Jaynes–Cummings–Hubbard model on the sawtooth chain at filling 1/2

Each site of the infinite sawtooth chain (a base chain of A sites, with a tip B joined to both ends of each base bond) holds any number of photons a, and one two-level atom with lowering operator σ, so that n = a†a + σ†σ counts excitations. An A site (1/2 of all) has 2 tip bonds and 2 base bonds, and a B site has 2 tip bonds.
H = −Σ_tip K_ij − ½ Σ_base K_ij + Σ u_i, with K_ij = a_i†a_j + h.c. and u = −6(a†σ + σ†a).
Bound e, the lowest energy per site at mean density ⟨n⟩ = 1/2.

Bounds and percentage ranges are rounded outwards (lower ends down, upper ends up). Gaps and other percentages come from the printed numbers.

Anderson's bound writes H as a sum of overlapping cluster Hamiltonians h, each at least its lowest level. A chemical potential handles the density: replacing u by v = u + 7n shifts e by 3.5. Each h conserves N = Σ n, so small N can be diagonalized (levels at or near the minimum are rounded down, to certified floors). For the tail of large N, h is bounded by a sum of one-site floors, since ±K_ij ≤ n_i + n_j, and a tangent to the lower polariton, −6√n, gives u ≥ −13/4 − (36/13)n.
A tip bond, from A to B, has h = −K₁₂ + (1/3)v₁ + ½v₂. For N = 0…6 the lowest levels are 0, −0.1402, 0.074, 0.745, 1.606, 2.582, 3.637. For whole n the floor is (16/39)n − 13/12 ≥ 0.41n − 13/12 on A and (29/26)n − 1.625 ≥ 0.41n − 1.625 on B, so h ≥ 0.41N − 65/24, which is at least 0.1616 from N = 7 on.
A base bond has h = −½K₁₂ + (1/6)(v₁ + v₂). For N = 0…4 the lowest levels are 0, −0.1142, −0.083, 0.117, 0.394. For whole n the floor is (8/39)n − 13/24 ≥ 0.2n − 13/24 on each end, so h ≥ 0.2N − 13/12, which is at least −0.0834 from N = 5 on.
So e ≥ −3.5 − 0.1402 + 1/2 × (−0.1142) ≥ −3.698.

For the star of bonds around an A site, let h be 0.71u + 5.02n at the centre, plus the mean of u + 6.85n − 2K over its 2 tip neighbours, plus the mean of 0.29u + 1.83n − 0.5K over its 2 base neighbours. For N = 0…6 the lowest levels are 0, −0.26, −0.348, −0.3535, −0.263, −0.017, 0.338, and none is below 0.757 from there to N = 23. For whole n the floor is (36/65)n − 2.3075 ≥ 0.26n − 2.3075 on the centre, (541/520)n − 1.625 ≥ 0.26n − 1.625 on each of 2 tips and (137/520)n − 0.47125 ≥ 0.26n − 0.47125 on each of 2 tips, so h ≥ 0.26N − 6.5, which is at least −0.26 from N = 24 on. The stars add up to H with u replaced by u + 6.85n, so e ≥ −3.425 + 1/2 × (−0.3535) ≥ −3.602.

Trial states bound e from above. The best Gutzwiller product of one-site states that was found has probabilities P(0), P(1), … ≈ 0.496, 0.446, 0.055, 0.003, <0.001, … with |⟨a⟩| = 0.58 and |⟨σ⟩| = 0.39 on A, and 0.594, 0.378, 0.027, 0.001, <0.001, … with |⟨a⟩| = 0.49 and |⟨σ⟩| = 0.36 on B. From its unrounded amplitudes, on-site energy −2.796 and hopping −0.741 give, allowing 0.001 for rounding errors, e ≤ −3.536. Products of clusters of 2 sites, holding 1/2 of the tip bonds, give −3.543. Matrix-product states of bond dimension 2, 4, 8 and 12 give −3.565, −3.569, −3.569 and −3.570.

In the table, a cluster's bonds first have equal weights within a class, each with its share of its ends. Then each u, n and bond gets its own weight. The chemical potential is optimized for every entry. Sectors up to the listed N (lower for a row's smaller clusters) are certified one by one, on symmetric states, which hold the lowest level by Perron–Frobenius. A star's rim is the bonds among its tips. An asterisk means that the tail's floor is reached, so a higher N could do better. Gaps from the reweighted bounds to −3.570 are relative to T = 0.735, the size of the hopping energy in the matrix-product state.
clusters | sites | N ≤ | states in the largest sector | e ≥ (equal) | e ≥ (reweighted) | gap | seconds
bonds | 2, 2 | 18 | 72 | −3.696 | −3.694 | 17% | 0.2
pairs of adjacent bonds of one class | 3, 3, 3 | 17 | 596 | −3.630 | −3.619 | 6.7% | 2
triangles | 3 | 11 | 254 | −3.616 | −3.616 | 6.3% | 0.1
stars | 5, 3 | 22 | 86164 | −3.878* | −3.601* | 4.2% | 28
stars with their rims | 5, 3 | 22 | 158028 | −3.605 | −3.593* | 3.1% | 45

For the stars with their rims, leaving the weights of n, of u or of the bonds unoptimized gives −3.602, −3.602 or −3.602. With all weights free, also making equivalent sites agree on every P(n) up to n = 4 adds nothing visible. Thus −3.593 ≤ e ≤ −3.570, and the Gutzwiller bound is too high by 4.6% to 7.8% of T.

With the hopping scaled by s, using reweighted triangles:
s | e ≥ | Gutzwiller e ≤
1/4 | −3.121 | −3.091
1/2 | −3.267 | −3.211
3/4 | −3.434 | −3.361
5/4 | −3.812 | −3.730
3/2 | −4.022 (limited by the tail) | −3.937
2 | −4.636 (limited by the tail) | −4.384
As e is concave in s, the true hopping energy at s = 1 is at least (−4.022 + 3.57)/0.5 = −0.904 and at most (−3.57 + 3.267)/0.5 = −0.606.